Effective mass along ∇y from the ground state's density, in a rectangular lattice with plane group pm

In the infinite continuum, H = −∇² + (∇²√ρ)/√ρ has ground state √ρ, where

ρ = 1 − 0.25 C₁ − 0.4 C₂ − 0.5 C₃
C₁ = cos x
C₂ = cos y
C₃ = cos x sin y

The coordinates are the phases of the reciprocal basis vectors, in which ∇² = ∂x² + 1.5∂y². For small k along ∇y the lowest band is φ|k|². Bound φ = m/m*, which is also a mean-field condensate's superfluid fraction at this density.

Bounds are rounded outwards (lower ones down, upper ones up). Percentages come from the printed numbers.

For periodic u, the state √ρ exp(iκ(y + u)) has energy κ²J, where J = ⟨ρ|∇(y + u)|²⟩ is a mean over the cell. The best u is exact to order κ², so φ = min J/1.5. Subdividing the cell proves 0.1 ≤ ρ ≤ 1.9, so φ ≥ 0.1. By Cauchy–Schwarz, any conserved current also gives a lower bound. A uniform one gives φ ≥ 1/⟨1/ρ⟩ ≥ 0.74, and straight streamlines (Leggett) the mean of each line's harmonic mean, φ ≥ 0.83. At fixed y, ρ averages to 1 − 0.4 cos y, so the best u(y) gives the harmonic mean of that, φ ≤ 0.92.

Any u has a residual r = ∇·ρ∇(y + u), and correcting it would lower J by exactly ⟨r (−∇·ρ∇)⁻¹ r⟩. Replacing ρ there by its extremes puts the minimum between J − R/0.1 and J − R/1.9, where R = ⟨r (−∇²)⁻¹ r⟩. These nine waves are needed, with −∇²f = tf:

wave | t | mean square
f₁ = sin y | 1.5 | 1/2
f₂ = cos x cos y | 2.5 | 1/4
f₃ = cos x | 1 | 1/2
f₄ = cos y | 1.5 | 1/2
f₅ = cos x sin y | 2.5 | 1/4
f₆ = cos 2x cos y | 5.5 | 1/4
f₇ = sin 2y | 6 | 1/2
f₈ = cos x cos 2y | 7 | 1/4
f₉ = cos 2x sin 2y | 10 | 1/4

∇y·∇C₁ = 0, ∇y·∇C₂ = −1.5 f₁ and ∇y·∇C₃ = 1.5 f₂. So u = 0 has r = 0.6 f₁ − 0.75 f₂ and R = 0.6²×(1/2)/1.5 + 0.75²×(1/4)/2.5 ≈ 0.1763, giving −0.18 ≤ φ ≤ 0.94, which gains nothing from below. Next vary u in f₁ and f₂.

−∇·(C₁∇f₁) = (3/2) f₅
−∇·(C₂∇f₁) = (3/2) f₇
−∇·(C₃∇f₁) = −(3/2) f₈
−∇·(C₁∇f₂) = (3/4) f₄ + (7/4) f₆
−∇·(C₂∇f₂) = (1/2) f₃ + 2 f₈
−∇·(C₃∇f₂) = (3/4) f₇ + (5/4) f₉

With coefficients c₁ and c₂, J = 1.5 − 0.6 c₁ + 0.375 c₂ + 0.75 c₁² + 0.625 c₂². Near its minimum, u = 0.4 f₁ − 0.3 f₂ has J ≈ 1.324 and
r = −0.06 f₃ − 0.05625 f₄ + 0.15 f₅ − 0.13125 f₆ + 0.1275 f₇ − 0.54 f₈ − 0.1875 f₉.
Then R ≈ 0.0185 (its largest parts being 56% from f₈, 12% from f₅ and 9.7% from f₃), so 0.75 ≤ φ ≤ 0.88. The best u has the symmetry of ∇y·∇ρ, and all such waves up to a cutoff give:

symmetrized waves in u | J/1.5 ≤ | φ ≥ | φ ≤ | width/(1 − φ) | time
5 with t ≤ 2.5 | 0.879 | 0.782 | 0.874 | 68% | 0.8 ms
13 with t ≤ 9 | 0.869 | 0.846 | 0.868 | 16% | 5 ms
30 with t ≤ 22 | 0.8655 | 0.8626 | 0.8653 | 2.0% | 1 ms
69 with t ≤ 49.5 | 0.86491 | 0.86474 | 0.86490 | 0.12% | 6 ms
154 with t ≤ 113.5 | 0.8648680 | 0.8648642 | 0.8648678 | 0.0027% | 2 ms

So 1.1562460 ≤ m*/m ≤ 1.1562509. Second order in ρ − 1 gives 1 − 0.1763/1.5, which is provably too high, by about 13% of 1 − φ. Along ∇x, φ lies in [0.935, 0.936], so that direction is lighter.

Changing the modulation gives:

ρ | second order | certified φ
1 − 0.125 C₁ − 0.2 C₂ − 0.25 C₃ | 0.971 | [0.969, 0.970]
1 − 0.4 C₂ − 0.5 C₃ | 0.883 | [0.870, 0.871]
1 − 0.25 C₁ − 0.5 C₃ | 0.963 | [0.959, 0.960]
1 − 0.25 C₁ − 0.4 C₂ | 0.920 | [0.914, 0.915]